Bounds on the torsion barrier of HAlOH⁻

HAlOH⁻ is a chain H–Al–O–H′ with dihedral angle τ (0° is cis), with z pointing from Al to O and H in the yz plane on the +y side. The geometries, and the symmetries whose lowest states are wanted, are (each labelled in its own group):
τ | Al–H | Al–O | O–H′ | ∠HAlO | ∠H′OAl | state | configuration
0° | 1.76 Å | 1.80 Å | 0.97 Å | 95° | 109° | ¹A′ in Cs | 8a′² 2a″² 9a′² 10a′²
90° | 1.75 Å | 1.80 Å | 0.96 Å | 102° | 119° | ¹A in C₁ | 9a² 10a² 11a² 12a²
180° | 1.72 Å | 1.80 Å | 0.97 Å | 98° | 106° | ¹A′ in Cs | 8a′² 2a″² 9a′² 10a′²

At each geometry Ĥ is the Coulomb Hamiltonian of 8 electrons (16 more are frozen) in 8 orbitals: the highest occupied orbitals of restricted Hartree–Fock in aug-cc-pVDZ, and the virtual combinations that complete the STO-3G space by largest overlap. Its rounded integrals define a finite-basis problem, not the continuum one. Bound the energy differences, in mEh, from k Lanczos steps on each Hartree–Fock (HF) determinant. Bounds are rounded outwards. Widths are taken from the printed bounds; other table entries, intermediate steps and diagnostics use unrounded values.

As exceptions, Ritz differences, bounds on differences and percentages based on them come from bounds that are already rounded. The percentage after “at least” is rounded down.

Count each spectrum from its own HF energy (−317.974 Eh at 180°), so that the first Lanczos element is a₁ = 0. Later diagonal elements are a_k, and off-diagonal ones b_k. β is the second level rounded down, proved by an untimed Cholesky factorization of the whole matrix with its lowest state lifted. Percentages are the largest uncertified weights of excitations.
τ | HF energy | states | second level | β | largest part of b₁² | b₁ | a₂ | b₂
0° | 0.40715 | 924 | 67% 2a″ → 3a″ | 401 | 12% 9a′² → 12a′² | 154.27 | 1275.82 | 478.96
90° | 7.88413 | 1764 | 93% 12a → 13a | 208 | 19% 11a² → 15a² | 144.44 | 1236.78 | 436.72
180° | 0 | 924 | 69% 2a″ → 3a″ | 395 | 15% 9a′² → 12a′² | 153.83 | 1278.42 | 468.99

The lowest Ritz value U is an upper bound, and Temple's U − σ²/(β − U) a lower one. Lehmann's, the best from the same moments, is the lowest level after adding the diagonal element that makes β an eigenvalue. Take k = 2. At 180°, U = 1278.42/2 − √(1278.42²/4 + 153.83²) ≈ −18.25, with the residual σ = 468.99×18.25/√(153.83² + 18.25²) = 55.25, so Temple gives −18.25 − 55.25²/413.25 ≈ −25.7. Lehmann's extra element is 395 + 468.99²/(1278.42 − 395 + 153.83²/395) = 628.2, which gives −24.5. At 90°, U = 1236.78/2 − √(1236.78²/4 + 144.44²) ≈ −16.64, with the residual σ = 436.72×16.64/√(144.44² + 16.64²) = 49.98, so Temple gives −16.64 − 49.98²/224.64 ≈ −27.8. Lehmann's extra element is 208 + 436.72²/(1236.78 − 208 + 144.44²/208) = 376.9, which gives −26.4.

To enclose the difference between 90° and 180° (uncertified, 9.618), start from that of the HF energies, add a bound on the first one's correlation energy, and subtract the opposite bound on the second's. The correlation energies shown use Lehmann's bound:
k | ms | correlation, 180° | correlation, 90° | Ritz difference (no bound) | Temple | Lehmann | width/difference
1 | 4 | [−60.0, 0] | [−100.3, 0] | 7.9 | [−92.5, 67.9] | [−92.5, 67.9] | 17
2 | 9 | [−24.5, −18.2] | [−26.4, −16.6] | 9.5 | [−1.8, 17.0] | [−0.4, 15.8] | 1.7
3 | 14 | [−21.5, −19.8] | [−21.1, −18.1] | 9.58 | [4.9, 12.2] | [6.5, 11.3] | 0.50
4 | 18 | [−20.92, −20.37] | [−19.8, −18.6] | 9.65 | [7.55, 10.73] | [8.45, 10.21] | 0.18
6 | 29 | [−20.667, −20.604] | [−19.00, −18.87] | 9.62 | [9.418, 9.750] | [9.488, 9.682] | 0.020
8 | 39 | [−20.638, −20.631] | [−18.911, −18.897] | 9.62 | [9.596, 9.633] | [9.604, 9.626] | 0.0023

Against the uncertified −20.635 and −18.90, the printed upper bounds at k = 4 are off by 0.265 and 0.3, which cancel to 0.035 in their difference. In the enclosure they add, along with Lehmann's 0.285 and 0.9, to 1.75 before its own rounding. The first row to prove that 90° lies above 180° is k = 3. Correlation within this space raises the difference by at least 21%.

τ | largest weights (uncertified) | correlation, k = 8 | above 180° | kJ/mol | CCSD(T), kJ/mol
0° | 98% RHF | [−20.947, −20.939] | [0.091, 0.107] | [0.23, 0.29] | 1.9
90° | 98% RHF | [−18.911, −18.897] | [9.604, 9.626] | [25.21, 25.28] | 25.9
180° | 98% RHF | [−20.638, −20.631] | 0 | 0 | 0

No other symmetry of the same spin in this space falls below these bounds. So in this model any path from 180° through the 90° geometry climbs at least 25.21 kJ/mol; other paths are not bounded. The last column, uncertified, correlates the valence electrons in all of aug-cc-pVDZ. It puts 90° 2.6% above the middle of its interval.